Temple and Schur bounds for Cu₄ as a centred triangle

All 4 sites are Cu²⁺ (s = 1/2). H = Σ J Sᵢ·Sⱼ over 6 bonds (model values, cm⁻¹):
J = 40 on 2–4
J = 30 on 2–3, 3–4
J = −10 on 1–2, 1–3
J = −8 on 1–4
Bound E(S), the lowest energy of total spin S, and find the ground state's spin.

Bounds are rounded outwards (lower ones down, upper ones up), and the squared elements w and the terms of Schur's sum are rounded up. Errors and differences come from the printed numbers.

With S(…) summing spins, H is H₀ = 40 S₂·S₄ + 30 S(2,4)·S₃ − 10 S₁·S(2,3,4) plus V = 2 S₁·S₄. If S(2,4) and S(2,3,4) have spins a and b, H₀ has Kambe's levels ε = 5 a(a+1) + 20 b(b+1) − 5 S(S+1) − 37.5. Also 2 S₁·S₄ ≥ −2×(1/2)×(1/2 + 1) = −1.5.

By Weyl, a sector's nth level is at least its nth ε − 1.5; ρ is this bound for n = 2. Its first Kambe state has ⟨H⟩ = η ≥ E, where each bond of V adds J × projection factors × the dot product of the groups it joins. V's squared elements w to other states follow from 6j symbols, and only nonzero ones are listed. Temple gives E ≥ η − Σw/(ρ − η) if η < ρ. The Schur complement gives E ≥ L if L < ρ and Σ w/(ε − 1.5 − L) ≤ η − L.

S = 1, 3 multiplets: (a, b) = (0, 1/2) at ε = −32.5, (1, 1/2) at −22.5, (1, 3/2) at 37.5.
  η = −32.5 + 0 = −32.5, and ρ = −24.
  To (1, 1/2) at −22.5: w = 2²×1/48 < 0.083334
  To (1, 3/2) at 37.5: w = 2²×1/6 < 0.66667
  Temple: E ≥ −32.5 − 0.750004/8.5 ≥ −32.5883.
  Schur: L = −32.5196 works, as 0.083334/8.5196 + 0.66667/68.5196 ≤ 0.009782 + 0.00973 = 0.019512 ≤ 0.0196.

S = 0, 2 multiplets: (a, b) = (0, 1/2) at ε = −22.5, (1, 1/2) at −12.5.
  η = −22.5 + 0 = −22.5, and ρ = −14.
  To (1, 1/2) at −12.5: w = 2²×3/16 = 0.75
  Temple: E ≥ −22.5 − 0.75/8.5 ≥ −22.5883.
  Schur: L = −22.5874 works, as 0.75/8.5874 ≤ 0.08734 ≤ 0.0874.

Diagonalization certifies −32.518003 ≤ E(1) ≤ −32.518002. Errors from that upper end, relative to η − E ≈ −32.5 + 32.518002 = 0.018002, with Schur and Ritz keeping the lowest Kambe states exactly:
  Weyl: ≥ −34 (8232%)
  Temple: ≥ −32.5883 (391%)
  1 state: ≥ −32.5196 (8.9%), ≤ −32.5 (100%)
  2 states: ≥ −32.518100 (0.54%), ≤ −32.5080 (56%)
Second-order perturbation theory, −32.5 − 0.083334/10 − 0.66667/70 ≈ −32.51786, is too high by 0.79% of η − E.

For other spins Weyl gives E(2) ≥ 16 from (1, 3/2). So S = 1 is lowest, by between −22.5874 + 32.518002 = 9.930602 and −22.5 + 32.518003 = 10.018003 cm⁻¹.